A stack of three layers of electrons

Fermions with the Coulomb interaction fill parallel planes, each with density 1/(πr_s²) and a neutralizing background in that plane, with no tunnelling. In Hartree units, we bound the ground-state energy per particle, ε, for d = 15, 40 and 100.

Layer | Height z | Charge | r_s | Flavours | Principal masses
1 | 0 | −1 | 80 | 2 | 0.5, 2
2 | d | −1 | 40 | 2 | 5, 25
3 | 3d | −1 | 30 | 6 | 1, 4

Bounds on ε are rounded outwards (lower ones down, upper ones up). Gaps and the trial's gain come from the printed numbers.

A layer with ν flavours has kinetic energy at least t = 1/(ν m r_s²), and its Fermi sea has the exchange energy −8/(3π√ν r_s), with m the masses' geometric mean and exchange reduced by the ellipse. From above, each layer is independently a sea, a polarized sea or a crystal (a polarized determinant of Gaussians on a triangular lattice). Let x be its share of the particles.

Layer | Share x | t | Exchange | Best state | Kinetic | Potential
1 | 9/109 | 0.0000781 | −0.00728 | crystal | 0.000744 | −0.01313
2 | 36/109 | 0.0000280 | −0.0144 | crystal | 0.000649 | −0.02706
3 | 64/109 | 0.0000926 | −0.0112 | crystal | 0.00228 | −0.03470
So Σxt = 0.000070 and ε ≤ −0.0287.

From below (Onsager, Lieb–Narnhofer), smear each charge of layer i, and its background, over a ball of radius Rᵢ, and let zᵢⱼ be the layers' distances. By Newton's theorem that can only lower repulsion. The smeared energy is positive, once the self-energies 3x/(5R) are added. A sheet's potential is −2πn|z|, so unsmearing the backgrounds costs xᵢ⟨|zᵢⱼ + h − h′| − zᵢⱼ⟩/r_s,j² for each ordered pair of layers, h and h′ being heights in their balls. Within a layer that's 18xR/(35r_s²). For hollow shells 3/5 and 18/35 become 1/2 and 2/3.

d = 15 | 1 | 2 | 3
R | 38 | 33 | 30
R/r_s | 0.48 | 0.83 | 1.0
self-energy | 0.001304 | 0.006005 | 0.011743
own background | 0.000252 | 0.003503 | 0.010066
The overlap 2–3 (33 + 30 > 30) costs 0.000743, 1–2 (38 + 33 > 15) costs 0.000720 and 1–3 (38 + 30 > 45) costs 0.000027. So ε ≥ 0.000070 − 0.019052 − 0.013821 − 0.001490, which certifies −0.0343.

d = 40 | 1 | 2 | 3
R | 52 | 41 | 32
R/r_s | 0.65 | 1.0 | 1.1
self-energy | 0.000953 | 0.004833 | 0.011009
own background | 0.000345 | 0.004353 | 0.010737
The overlap 1–2 (52 + 41 > 40) costs 0.000230. So ε ≥ 0.000070 − 0.016795 − 0.015435 − 0.000230, which certifies −0.0324.

d = 100 | 1 | 2 | 3
R | 83 | 43 | 32
R/r_s | 1.0 | 1.1 | 1.1
self-energy | 0.000597 | 0.004608 | 0.011009
own background | 0.000551 | 0.004565 | 0.010737
The overlap 1–2 (83 + 43 > 100) costs 0.000003. So ε ≥ 0.000070 − 0.016214 − 0.015853 − 0.000003, which certifies −0.0320.

ε ≥ | d = 15 | d = 40 | d = 100
equal shells | −0.0359 (R = 25) | −0.0341 (R = 29) | −0.0341 (R = 29)
unequal shells | −0.0358 | −0.0337 | −0.0333
unequal balls | −0.0343 | −0.0324 | −0.0320
best gap/0.0288, the trial's gain over Σxt | 19% | 13% | 11%